The order of the 1s 3ℓ levels of charges −2, −1, +6 with masses 1, 1, ∞

Particles 1, 2 and 3 have charges −2, −1, +6 and masses 1, 1, ∞, and move in continuous space. With ħ = 1,
H = p₁²/2 + p₂²/2 − 12/r₁ − 6/r₂ + 2/r₁₂,
where r₁ and r₂ are measured from particle 3.
Without the repulsion, the third S, the second P° and the lowest D levels coincide, in the shell 1s 3ℓ. The mark ° means odd parity. In all these sectors the continuum starts at E∞ = −72, the 1s energy of the pair (1, 3). Prove in which order the levels lie, by enclosing their binding energies B = E∞ − E.

Bounds and intervals are rounded outwards (lower ends down, upper ends up). So are the percentages, which come from the printed intervals.

First-order perturbation theory, which proves no order, starts from B = 2.000 and raises the energies by these amounts:
level | direct repulsion | B
S | 1.258 | 0.742
P° | 1.329 | 0.671
D | 1.333 | 0.667
It suggests the energy order S < P° < D.

A proof needs an upper bound on one level to fall below a lower bound on another. Bazley's projection replaces 1/r₁₂ by the inverse of the matrix of r₁₂ on j hydrogenic states, which by Cauchy–Schwarz lowers every level. It bounds B for each level and for the next one of its sector:
level | j | B ≤ | next level's B ≤ | exponents of r₁, r₂ in its trial function
S | 13 | 1.004 | 0.550 | (12, 1.3) (14, 14)
P° | 11 | 0.929 | 0.519 | (12, 1) (14, 14)
D | 9 | 0.897 | 0.505 | (12, 1.7) (9.2, 9.2)

With ρ the bound on the next level, Temple's inequality E ≥ ⟨H⟩ − σ²/(ρ − ⟨H⟩) turns a function of small variance σ² into a lower bound, and Lehmann's method picks the best one. Rayleigh–Ritz gives the upper bound. The functions are those exponentials times angular factors and polynomials of degree up to Ω in r₁, r₂, r₁₂. Some exponents were tuned beforehand with dozens of terms, which the times leave out. Brackets give the best interval for B so far, Bazley's bound included. A level is refined, up to Ω = 11 or 380 terms, only while its interval overlaps another's, and otherwise keeps its last one.
Ω = 2 (up to 16 terms, 0.08 s): S [0.919, 1.004], P° [0.875, 0.929], D [0.8887, 0.8909]. In energy, this puts S below D.
Ω = 3 (up to 38 terms, 0.2 s): S [0.926, 1.004], P° [0.888, 0.919], D [0.88894, 0.88925]. In energy, this puts S below P°.
Ω = 4 (up to 76 terms, 0.5 s): P° [0.8901, 0.9032], D [0.888950, 0.888989]. In energy, this puts P° below D.

So the energies obey S < P° < D. Between neighbours whose order is proved, B falls by 2.4 to 12% from S to P° and 0.12 to 1.6% from P° to D. First order has every proved pair right. Upper bounds on the energies alone would have put, for example, D below P° at Ω = 3.